Boundary terms in a cluster bound for the extended Hubbard model on the anisotropic triangular lattice at n = 1

Spin-½ electrons move on an infinite two-dimensional lattice. The bond vectors, in the lattice basis, are of two types:
  α (sides): (1,0), (0,1), with t = 1, V = 1
  β (one diagonal): (1,1), with t = 0.8, V = 0.8
Each site has six bonds.

  H = Σ_bonds [−t T_ij + V q_i q_j] + Σ_sites (U/2) q_i²,

with T_ij = Σ_σ (c†_iσ c_jσ + h.c.) and q_i = n_i − 1. Here U = 10. There is n = 1 electron per site, and e is the ground-state energy per site.

Take the cluster 00 01 10 11 12 21, with sites numbered 1 to 6 in that order. Sites are named by position, so 10 is the site at (1,0). Which equalities between the means of equivalent operators raise its lower bound on e most, once the weights of H's own terms are optimized?

Bounds are rounded outwards (lower ones down, upper ones up). Gaps and percentages come from the printed numbers.

Averaging a ground state over the lattice's symmetries keeps its energy and gives equivalent terms equal means. So if a cluster operator h has the same total coefficient, for each type of term, as one cell of H − μ Σ q_i, then e = ⟨h⟩, which is at least the lowest level λ of h over all sectors of particle number and Sᶻ. Each bound has its own best μ, and a cluster's means refer to a mixture of the lowest states of h with the right density. The cluster has the bonds α 12 13 24 34 45 46, β 14 25 36. Equal weights give
  h = −(1/3)(T_12 + T_13 + T_24 + T_34 + T_45 + T_46) − (4/15)(T_14 + T_25 + T_36) + (5/6)(q_1² + q_2² + q_3² + q_4² + q_5² + q_6²) + (1/3)(q_1 q_2 + q_1 q_3 + q_2 q_4 + q_3 q_4 + q_4 q_5 + q_4 q_6) + (4/15)(q_1 q_4 + q_2 q_5 + q_3 q_6) − μ[(1/6)(q_1 + q_2 + q_3 + q_4 + q_5 + q_6)],
and e ≥ −1.1734 at μ ≈ 0.00. The largest sector has 400 states. Some of the means that should agree are (uncertified)
  q_1² 0.235, q_2² 0.216, q_4² 0.279, q_5² 0.178;
  T_12 1.030, T_24 0.468, T_45 1.002;
  q_1 q_2 −0.099, q_2 q_4 −0.037, q_4 q_5 −0.092;
  T_14 0.129, T_25 0.697;
  q_1 q_4 −0.021, q_2 q_5 −0.055;
  q_1 0.030, q_2 −0.015, q_4 −0.028, q_5 0.014.
The optimized weights, at μ = 0.29, round to
  h = −0.59(T_12 + T_13)/2 − 0.87(T_24 + T_34)/2 − 0.54(T_45 + T_46)/2 − 0.52 T_14 − 0.28(T_25 + T_36)/2 + 0.73 q_1² + 1.11(q_2² + q_3²)/2 + 2.64 q_4² + 0.52(q_5² + q_6²)/2 − 0.8(q_1 q_2 + q_1 q_3)/2 + 1.15(q_2 q_4 + q_3 q_4)/2 + 1.65(q_4 q_5 + q_4 q_6)/2 + 0.92 q_1 q_4 − 0.12(q_2 q_5 + q_3 q_6)/2 − 0.07 q_1 − 0.1(q_2 + q_3)/2 − 0.22 q_4 + 0.1(q_5 + q_6)/2.
With 0, 1, 2, … electrons the lowest levels are about 8.09, 1.36, −0.81, −0.78, −0.79, −0.906, −0.905, −0.79, −0.63, −0.43, −0.35, 1.24, 7.51. The proved minimum gives e ≥ −0.9057. A separate certificate, not shown, has less rounded coefficients, and its own minimum over all particle numbers gives −0.9055.

Upper bounds come from trial states. Uncorrelated sites, filled at random so as to minimize just the on-site terms, have energy 0. A Hartree–Fock state in a doubled cell (local spins up to 0.46, hardly any net spin) gives e ≤ −0.4182. Separate strips holding 5/6 of the bonds, in matrix-product states of bond dimension 120, give e ≤ −0.4288. A gap is the distance from a lower bound to −0.4288, relative to the energy 0.4288 gained over the uncorrelated sites.

If operators F and G are equivalent in the lattice, a multiple of F − G may be added to h, and the best one forces ⟨F⟩ = ⟨G⟩. Below, operators are averaged over the permutations generated by (2 3)(5 6). We write S_i for the spin at i, X_ij = Σ_σ (c†_iσ c_jσ + h.c.)(n_i,−σ − ½), Y_ij = Σ_σ (c†_iσ c_jσ + h.c.)(n_i,−σ − n_j,−σ)², S_ij = ½ c†_i σ c_j + h.c. (σ being the Pauli matrices) and R_kij = c†_k↑ c†_k↓ (c_i↓ c_j↑ + c_j↓ c_i↑) + h.c. For the five types of operator whose means disagree most, among simple ones on up to three orbitals, imposing just the most violated relation gives
  T_56 − T_23, with mean 1.099: e ≥ −0.8548;
  Y_56 − Y_23, with mean 0.619: e ≥ −0.8691;
  S_2·S_35 − S_5·S_26, with mean 0.364: e ≥ −0.8617;
  S_5·S_36 − S_2·S_36, with mean 0.310: e ≥ −0.8624;
  q_4² T_56 − q_1² T_23, with mean 0.301: e ≥ −0.8551.
Each step below makes such trials and keeps the best, reoptimizing all coefficients. An arrow is a translation, and ~ another symmetry.
step | F | G | their sites | ⟨F⟩, ⟨G⟩ before | both after | lower bound | its rise as a share of the starting gap
1 | T_56 | T_23 | 12 21 → 01 10 | 0.548, −0.551 | −0.327 | −0.8548 | 11%
2 | S_2·S_34 | S_5·S_46 | 01 10 11 ~ 12 11 21 | 0.098, 0.029 | 0.079 | −0.8460 | 1.8%
3 | S_5·S_24 | S_4·S_12 | 12 01 11 ~ 11 00 01 | −0.058, −0.112 | −0.096 | −0.8384 | 1.6%
4 | S_1·S_24 | S_2·S_45 | 00 01 11 ~ 01 11 12 | −0.064, −0.114 | −0.087 | −0.8325 | 1.2%
5 | X_14 | X_52 | 00 11 ~ 12 01 | 0.047, −0.00008 | 0.027 | −0.8298 | 0.6%
6 | X_24 | X_45 | 01 11 ~ 11 12 | 0.025, −0.008 | 0.007 | −0.8247 | 1.1%
7 | X_21 | X_54 | 01 00 → 12 11 | 0.025, −0.023 | 0.001 | −0.8198 | 1.0%
8 | R_236 | R_536 | 01 10 21 ~ 12 10 21 | 0.044, 0.005 | 0.027 | −0.8176 | 0.5%
9 | S_2·S_14 | S_4·S_25 | 01 00 11 ~ 11 01 12 | −0.102, −0.145 | −0.127 | −0.8147 | 0.6%
10 | q_5 T_24 | q_2 T_45 | 12 01 11 ~ 01 11 12 | −0.042, −0.075 | −0.059 | −0.8116 | 0.7%
11 | S_1·S_2 | S_4·S_5 | 00 01 → 11 12 | −0.095, −0.150 | −0.134 | −0.8088 | 0.6%
12 | R_123 | R_456 | 00 01 10 → 11 12 21 | 0.076, 0.051 | 0.059 | −0.8069 | 0.4%
13 | X_25 | X_41 | 01 12 ~ 11 00 | 0.036, 0.009 | 0.020 | −0.8053 | 0.3%
14 | S_2·S_15 | S_4·S_15 | 01 00 12 ~ 11 00 12 | −0.102, −0.166 | −0.144 | −0.8016 | 0.8%
15 | q_5 T_34 | q_2 T_46 | 12 10 11 ~ 01 11 21 | 0.048, 0.022 | 0.031 | −0.7994 | 0.5%

At step 4 the largest mismatch, 0.062 between S_5·S_6 and S_2·S_3, would have gained 0.0004, against 0.0059 for the one kept.

Optimizing the weights of H's terms imposes 12 relations and gives −0.9055. Whole families, with P_ij = c†_i↑ c†_i↓ c_j↓ c_j↑ + h.c., add to that:
family | more relations | lower bound | share of that gap closed
+ S_k·S_ij | 15 | −0.8235 | 17%
+ q_k S_i·S_j | 15 | −0.8394 | 14%
+ q_k² T_ij | 15 | −0.8415 | 13%
+ R_kij | 15 | −0.8476 | 12%
+ T_ij | 1 | −0.8548 | 11%
+ q_k T_ij | 15 | −0.8682 | 7.8%
+ Y_ij | 4 | −0.8691 | 7.6%
+ q_k² S_i·S_j | 15 | −0.8850 | 4.3%
+ X_ij | 11 | −0.8930 | 2.6%
+ q_i q_j² | 11 | −0.8998 | 1.2%
+ q_k q_i q_j | 5 | −0.9011 | 0.9%
+ P_ij | 4 | −0.9027 | 0.6%
+ S_i·S_j | 4 | −0.9039 | 0.3%
+ the families on up to two orbitals together | 40 | −0.8171 | 19%
+ the families on up to three orbitals together | 135 | −0.7594 | 31%
The first eight families' largest mismatches at the optimized weights are S_2·S_35 0.183 against S_5·S_26 −0.181; q_2 S_3·S_6 0.029 against q_5 S_3·S_6 −0.029; q_4² T_56 0.142 against q_1² T_23 −0.159; R_526 0.088 against R_235 −0.081; T_56 0.548 against T_23 −0.551; q_2 T_34 0.063 against q_5 T_46 −0.059; Y_56 0.297 against Y_23 −0.322; q_5² S_3·S_6 −0.014 against q_2² S_3·S_6 −0.029.
The families q_i² q_j² and q_i q_j, with five relations in all, gain next to nothing alone and have no row. The last row took 26 s from a warm start, and the 15 chosen relations reach 73% of its gain over their starting point.

The gap 0.3306 of the best bound splits among the terms of H by the difference of their uncertified means:
term | coefficient per site | mean in the bound | in the best trial state | part of the gap
q_i² | 5 | 0.18865 | 0.07808 | −0.553
T_ij on α bonds | −2 | 0.58327 | 0.37888 | 0.409
q_i q_j on α bonds | 2 | −0.03594 | −0.01769 | 0.037
T_ij on β bonds | −0.8 | 0.53757 | 0.03090 | 0.405
q_i q_j on β bonds | 0.8 | −0.04265 | −0.00175 | 0.033

Result: −0.7594 ≤ e ≤ −0.4288, a gap of 77%. The lower bound comes from adding the families on up to three orbitals together, by a separate certificate that is not shown. The best mean-field energy found, −0.4182, is too high by 0.0106 to 0.3412.